Two electrons on a ring with a barrier

Two electrons (ħ = m = 1) move in the continuum on a ring of circumference 4, with −2 ≤ x ≤ 2, in the potential v(x) = 2χ[−0.5, 0.5], where χ is 1 on its interval and 0 elsewhere. They have the softened Coulomb repulsion w(r) = 1/√(r² + 0.0625) along the chord r = (4/π)|sin(πΔx/4)|. E is the lowest singlet without flux. What does a flux Φ of half a quantum do?

Bounds, including those on w and one-electron levels, are rounded outwards (lower ones down, upper ones up). Gaps come from the printed numbers.

The lowest one-electron levels are:
Φ | orbital | free wavenumber | energy to first order in v | certified at least
0 | 1 | 0 | 0 + 0.500 | 0.261
0 | 2, 3 | ±(1/2)π | 1.234 + 0.500 ± 0.318 | 1.382, 2.114
0 | 4, 5 | ±π | 4.935 + 0.500 ± 0 | 5.394, 5.564
½ | 1, 2 | ±(1/4)π | 0.308 + 0.500 ± 0.450 | 0.347, 0.997
Dropping w gives E ≥ 2 × 0.261 = 0.522, and w ≥ w(4/π) ≥ 0.770 raises that to 1.292.

A preliminary trial state gives E ≤ 1.96. Bazley's inequality w ≥ P[P(w + c)⁻¹P]⁻¹P − c holds for any projection P and shift c > 0. If P keeps the orbital products with energy under the cutoff 1.96 + c, all others stay at or above 1.96, and a finite matrix gives the bound. For the orbitals (1,1) alone, ⟨w⟩ ≈ 1.684 would become 1/0.6129 − 0.3 ≈ 1.332 at c = 0.3. The cutoff 2.26 keeps (1,1) and (1,2), where 1/(w + 0.3) ≈ [[0.613, 0], [0, 0.498]]. From unrounded entries and orbital energies, H becomes [[1.8536, 0], [0, 3.3501]], which gives 1.853. The final trial state's main configurations in the first eight orbitals have these uncertified weights.
orbitals | energy | in that matrix's lowest state | in the final trial state
(1,1) | 2 × 0.261 = 0.522 | 1.0000 | 0.9117
(2,2) | 2 × 1.382 = 2.764 | left out | 0.0489
(1,3) | 0.261 + 2.114 = 2.375 | left out | 0.0302
(3,3) | 2 × 2.114 = 4.228 | left out | 0.0080
(2,4) | 1.382 + 5.394 = 6.776 | left out | 0.0004
(4,4) | 2 × 5.394 = 10.788 | left out | 0.0002
(3,5) | 2.114 + 5.564 = 7.678 | left out | 0.0002
all others | – | under 0.0005 | 0.0004

Rayleigh–Ritz gives upper bounds, and gaps are relative to w's effect, 1.43.
c | cutoff | states | lower | upper | gap | time
0.3 | 2.26 | 2 | 1.85 | 2.21 | 25% | 30 ms
3 | 4.96 | 6 | 1.943 | 1.966 | 1.6% | 30 ms
10 | 11.96 | 16 | 1.9535 | 1.9564 | 0.20% | 30 ms
30 | 31.96 | 43 | 1.95490 | 1.95529 | 0.027% | 40 ms
At the fixed cutoff 11.96, c = 0.5 gives 1.9434, c = 5 gives 1.9516, c = 10 gives 1.9535 and c = 11 gives only the omitted states' 11.96 − 11 = 0.96. Altogether 1.95490 ≤ E ≤ 1.95529.

The same method encloses the other states.
state | bound without w | main orbitals and weight | lower | upper | minus E
lowest triplet at Φ = 0 | 1.643 | (1,2), 99% | 2.596454 | 2.596551 | [0.641164, 0.641651]
lowest singlet at Φ = ½ | 0.694 | (1,1), 86% | 2.22874 | 2.22909 | [0.27345, 0.27419]
lowest triplet at Φ = ½ | 1.344 | (1,2), over 99% | 2.29810 | 2.29821 | [0.34281, 0.34331]
The flux raises the ground state by between 0.27345 and 0.27419. The ground state is a singlet at both fluxes.

Other repulsions give:
w | ground state at Φ = 0 | at Φ = ½ | shift
0.1/√(r² + 0.0625) | singlet [0.68761, 0.68766] | singlet [0.87477, 0.87482] | [0.18711, 0.18721]
0.25/√(r² + 0.0625) | singlet [0.92551, 0.92562] | singlet [1.13190, 1.13200] | [0.20628, 0.20649]
0.5/√(r² + 0.0625) | singlet [1.29596, 1.29620] | singlet [1.53094, 1.53114] | [0.23474, 0.23518]
1.5/√(r² + 0.0625) | singlet [2.53551, 2.53589] | triplet [2.76365, 2.76380] | [0.22776, 0.22829]